Mean-field theory and entanglement in a compass model in a field on a bow tie

Each site has a spin ½ with Pauli matrices X, Y, Z, and a string is a product of these. Is the lowest energy of a product of single-site states also a lower bound on the lowest eigenvalue E₀?
  (a) H = −X₁X₂ − 2Z₁Z₃ − 2Y₂Y₃ − 2X₃X₄ − 2X₃X₅ − Z₄Z₅ − X₁ − X₂ − X₃ − X₄ − X₅
  (b) H = −X₁X₂ − 3Z₁Z₃ − 3Z₂Z₃ − 3Y₃Y₄ − 3X₃X₅ − Z₄Z₅ − Z₁ − Z₂ − 2Z₃ − Z₄ − Z₅

Bounds are rounded outwards (lower ones down, upper ones up). Percentages come from the rounded numbers as printed.

(a) Such a product, with Bloch vectors (xᵢ, yᵢ, zᵢ), has the energy E = −x₁x₂ − 2z₁z₃ − 2y₂y₃ − 2x₃x₄ − 2x₃x₅ − z₄z₅ − x₁ − x₂ − x₃ − x₄ − x₅. Each vector has length at most 1, so with one Lagrange multiplier for each site,
  L = 2(x₁² + z₁²) + 2(x₂² + y₂²) + 5(x₃² + y₃² + z₃²) + 3(x₄² + z₄²) + 3(x₅² + z₅²) ≤ 15,
and completing the squares gives
  2E + L + 5 = 2(y₂ − y₃)² + 3y₃² + 2(z₁ − z₃)² + 3z₃² + (1/3)(3z₄ − z₅)² + (8/3)z₅² + (1/2)(2x₁ − x₂ − 1)² + (3/2)(x₂ − 1)² + (1/3)(−2x₃ + 3x₄ − 1)² + (1/3)(−2x₃ + 3x₅ − 1)² + (7/3)(x₃ − 1)².
So every product of single-site states, and every mixture of them, has E ≥ −(15 + 5)/2 = −10.

Now allow entanglement, and start from the state with X₁ = X₂ = X₃ = X₄ = X₅ = 1. With c = cos θ and s = sin θ, U = exp(iθG/2) has U†PU = cP + i·sPG if P anticommutes with G. Apply U in turn for
  G = Z₁Y₃, c₁ = 24/25, s₁ = 7/25
  G = Z₂Y₃, c₂ = 24/25, s₂ = −7/25
Only products of the fixed strings have nonzero means in the starting state, so ⟨X₁X₂⟩ = ⟨X₃X₄⟩ = ⟨X₃X₅⟩ = ⟨X₃⟩ = c₁c₂ = 576/625, ⟨Z₁Z₃⟩ = s₁c₂ = 168/625, ⟨Y₂Y₃⟩ = −s₂ = 7/25, ⟨Z₄Z₅⟩ = 0, ⟨X₁⟩ = c₁ = 24/25, ⟨X₂⟩ = c₂ = 24/25, ⟨X₄⟩ = ⟨X₅⟩ = 1. This gives ⟨H⟩ = −576/625 − 2·(168/625) − 2·(7/25) − 2·(576/625) − 2·(576/625) − 24/25 − 24/25 − 576/625 − 1 − 1 = −10.5472. That is 5.5% deeper than the bound on products. So mean-field theory gives no lower bound, and every ground state is entangled.

On any set of mutually anticommuting strings P, Σ⟨P⟩² ≤ 1, because the operator Σ⟨P⟩P has the mean Σ⟨P⟩² and squares to that same number. These inequalities can be added with weights. The weighted sets
  1 × {Z₁Z₃, X₁}
  1 × {X₁X₂, Z₁Z₃, Y₂Y₃}
  1 × {Z₁Z₃, Y₂Y₃, X₃}
  1 × {Y₂Y₃, X₂}
  2 × {Z₁Z₃, Y₂Y₃, X₃X₄}
  2 × {Z₁Z₃, Y₂Y₃, X₃X₅}
  1 × {Z₄Z₅, X₄}
  1 × {Z₄Z₅, X₅}
add up to ⟨X₁X₂⟩² + 7⟨Z₁Z₃⟩² + 7⟨Y₂Y₃⟩² + 2⟨X₃X₄⟩² + 2⟨X₃X₅⟩² + 2⟨Z₄Z₅⟩² + ⟨X₁⟩² + ⟨X₂⟩² + ⟨X₃⟩² + ⟨X₄⟩² + ⟨X₅⟩² ≤ 10. By Cauchy–Schwarz, with each squared coupling divided by its coefficient in that sum,
  ⟨H⟩² ≤ 10·(1 + 4/7 + 4/7 + 4/2 + 4/2 + 1/2 + 1 + 1 + 1 + 1 + 1) = 815/7,
so all states have ⟨H⟩ ≥ −10.7903.

Hence −10.7903 ≤ E₀ ≤ −10.5472, a gap of 2.3% of the trial energy's depth below the spectrum's mean (at 0). Numerically (uncertified) E₀ ≈ −10.6429, so the lower bound has 61% of the slack.

(b) Here E = −x₁x₂ − 3z₁z₃ − 3z₂z₃ − 3y₃y₄ − 3x₃x₅ − z₄z₅ − z₁ − z₂ − 2z₃ − z₄ − z₅. With
  L = 4(x₁² + z₁²) + 4(x₂² + z₂²) + 8(x₃² + y₃² + z₃²) + 2(y₄² + z₄²) + 2(x₅² + z₅²) ≤ 20,
we have
  2E + L + 6 = (1/2)(−3x₃ + 2x₅)² + (7/2)x₃² + (1/2)(−3y₃ + 2y₄)² + (7/2)y₃² + (1/4)(4x₁ − x₂)² + (15/4)x₂² + (1/2)(2z₄ − z₅ − 1)² + (3/2)(z₅ − 1)² + (1/4)(4z₁ − 3z₃ − 1)² + (1/4)(4z₂ − 3z₃ − 1)² + (7/2)(z₃ − 1)².
So every product of single-site states has E ≥ −(20 + 6)/2 = −13.

Now allow entanglement, and take these blocks side by side (unnormalized, with Z = 1 on ↑):
  |↑↑⟩ on sites 1 and 2, with ⟨Z₁⟩ = ⟨Z₂⟩ = 1, ⟨X₁X₂⟩ = 0
  7|↑↑↑⟩ + |↓↑↓⟩ − |↓↓↑⟩ on sites 3, 4 and 5, with ⟨Z₃⟩ = ⟨Z₄Z₅⟩ = 47/51, ⟨Z₄⟩ = ⟨Z₅⟩ = 49/51, ⟨X₃X₅⟩ = ⟨Y₃Y₄⟩ = 14/51
A term's mean is the product of its parts' means in the blocks. This gives ⟨H⟩ = −3·(47/51) − 3·(47/51) − 3·(14/51) − 3·(14/51) − 47/51 − 1 − 1 − 2·(47/51) − 49/51 − 49/51 = −707/51 ≤ −13.8627. That is 6.6% deeper than the bound on products, so the ground state is entangled.

The weighted sets
  1 × {X₁X₂, Z₁}
  1 × {X₁X₂, Z₂}
  1 × {Y₃Y₄, Z₄}
  3 × {Z₁Z₃, Y₃Y₄, X₃X₅}
  3 × {Z₂Z₃, Y₃Y₄, X₃X₅}
  2 × {Y₃Y₄, X₃X₅, Z₃}
  1 × {X₃X₅, Z₅}
  1 × {Y₃Y₄, X₃X₅, Z₄Z₅}
add up to 2⟨X₁X₂⟩² + 3⟨Z₁Z₃⟩² + 3⟨Z₂Z₃⟩² + 10⟨Y₃Y₄⟩² + 10⟨X₃X₅⟩² + ⟨Z₄Z₅⟩² + ⟨Z₁⟩² + ⟨Z₂⟩² + 2⟨Z₃⟩² + ⟨Z₄⟩² + ⟨Z₅⟩² ≤ 13. By Cauchy–Schwarz,
  ⟨H⟩² ≤ 13·(1/2 + 9/3 + 9/3 + 9/10 + 9/10 + 1 + 1 + 1 + 4/2 + 1 + 1) = 1989/10,
so all states have ⟨H⟩ ≥ −14.1032.

Hence −14.1032 ≤ E₀ ≤ −13.8627, a gap of 1.7% of the trial energy's depth below the spectrum's mean (at 0). Numerically E₀ ≈ −13.9362, so the lower bound has 69% of the slack.